A one-dimensional cluster A₂BC with contact forces

The real line holds two bosons A of mass 5, one particle B of mass 5 and one particle C of mass 3. H = Σpᵢ²/2mᵢ + Σgᵢⱼδ(xᵢ − xⱼ) over six pairs (ħ = 1), where g(AA) = −1, g(AB) = −1, g(AC) = −4 and g(BC) = 0. Is A₂BC stable, and where is the bottom E of its spectrum?

Decimal bounds, including those on the margin of stability, are rounded outwards (lower ones down, upper ones up). Percentages come from the printed bounds.

A pair of reduced mass μ has the cusp exp(−κ|x|), with κ = −μg: κ(AA) = 1 × 5/2 = 5/2, κ(AB) = 1 × 5/2 = 5/2, κ(AC) = 4 × 15/8 = 15/2 and κ(BC) = 0 × 15/8 = 0. So A₂ is bound at −½ × 5/2 × 1 = −5/4, AB is bound at −½ × 5/2 × 1 = −5/4 and AC is bound at −½ × 15/2 × 4 = −15.

Hall–Post: the internal kinetic energy is the sum of the pairs' relative ones with weights (mᵢ + mⱼ)/18, and each weight divides that pair's energy. That gives E ≥ −(5/4)/(5/9) − 2 × (5/4)/(5/9) − 2 × 15/(4/9) = −297/4 = −74.2500.

Barta: E is at least the least Hψ/ψ of any positive ψ. The product ψ of the six cusps cancels every δ, and decays in each gap at the rate a = Σκ of the pairs spanning it. With vᵢ = −∂ᵢ ln ψ/mᵢ, the six orderings up to reflection have
ordering | a | v | Hψ/ψ = −Σ½mv² | probability
AABC | 25/2, 20, 15 | −5/2, −3/2, 1, 5 | −125/8 − 45/8 − 5/2 − 75/2 = −245/4 | 25/408
AACB | 25/2, 20, 5 | −5/2, −3/2, 5, 1 | −125/8 − 45/8 − 75/2 − 5/2 = −245/4 | 25/136
ABAC | 25/2, 25/2, 15 | −5/2, 0, −1/2, 5 | −125/8 − 5/8 − 75/2 = −215/4 | 5/51
ABCA | 25/2, 25/2, 25/2 | −5/2, 0, 0, 5/2 | −125/8 − 125/8 = −125/4 | 2/17
ACAB | 25/2, 25/2, 5 | −5/2, 0, 3/2, 1 | −125/8 − 45/8 − 5/2 = −95/4 | 5/17
BAAC | 5, 25/2, 15 | −1, −3/2, −1/2, 5 | −5/2 − 45/8 − 5/8 − 75/2 = −185/4 | 25/102
The least value, in AABC and AACB, proves E ≥ −245/4 = −61.2500. The probabilities go as 1/Πa, and averaging gives E ≤ −2875/68 ≤ −42.2794.

The v need not be a gradient. Squaring ∂ᵢ + mᵢvᵢ proves E ≥ −max Σ½mv² whenever the separation speeds of two neighbours, before and after their exchange, add up to at least −2g: 2 for AA, 2 for AB, 8 for AC and 0 for BC. The optimum rounds to this, with v reversed and negated in mirror images.
ordering | v | Σ½mv²
AABC | −2.22, −1.22, 0.96, 4.13 | 43.93135
AACB | −2.22, −1.22, 4.13, 0.96 | 43.93135
ABAC | −2.3, −0.11, −0.29, 4.5 | 43.8405
ABCA | −2.85, −0.14, −0.14, 3.07 | 43.9469
ACAB | −3.28, −0.51, 2.14, 1.43 | 43.8474
BAAC | −1.18, −1.37, −0.37, 4.86 | 43.9449
In BAAC, for instance, BA has −0.19 + 2.19 = 2 with ABAC, AA has 2 × 1 = 2 and AC has 5.23 + 2.77 = 8 with BACA. Hence E ≥ −43.9469.

For an upper bound, let the rate in a gap depend freely on the two groups that it separates: a = 13.4 for A–ABC, 5.9 for B–A₂C, 14.5 for C–A₂B, 18.9 for A₂–BC and 14.1 for AB–AC.
ordering | probability, rounded to sum to 1 | v | Σ½mv² | contacts Σga
AABC | 0.0794 | −2.68, −1.1, 0.88, 29/6 | 57.96 | −13.4 − 18.9 = −32.3
AACB | 0.1953 | −2.68, −1.1, 13/3, 1.18 | 52.63 | −13.4 − 75.6 = −89
ABAC | 0.1065 | −2.68, −0.14, −0.08, 29/6 | 53.06 | −13.4 − 14.1 − 58 = −85.5
ABCA | 0.1152 | −2.68, −0.14, 7/30, 2.68 | 36.04 | −13.4 − 53.6 = −67
ACAB | 0.2617 | −2.68, −7/30, 1.64, 1.18 | 28.24 | −53.6 − 56.4 − 5.9 = −115.9
BAAC | 0.2419 | −1.18, −1.64, −0.08, 29/6 | 45.26 | −5.9 − 14.1 − 58 = −78
The unrounded entries give E ≤ −42.9439, and sums of 3, 8 and 24 such functions, with identical particles told apart and then symmetrized, give −43.1483, −43.2366 and −43.2701 (0.63 s).

Against E ≤ −43.2701, relative gaps are 72% for Hall–Post, 42% for Barta and 1.5% for the unrounded v, whose bound is −43.9070 (9 ms). Uncertified, the optimum's multipliers (and the trial state) give probability 0.215 (0.249) to ACAB, 0.242 (0.236) to BAAC and 0.224 (0.203) to AACB, the trial state's three likeliest orderings, while ⟨δ⟩ is 6.53 (6.91) for AA, 4.46 (4.50) for AB, 9.05 (8.82) for AC and 3.77 (3.89) for BC.

The same bound on the fragments gives thresholds of at least −38.8863 for B + A₂C, at least −16.5073 for A + ABC, −65/4 for AB + AC, −5 for C + A₂B and −5/4 for A₂ + BC. So A₂BC is stable, by at least 4.3838, or about 10% of |E|.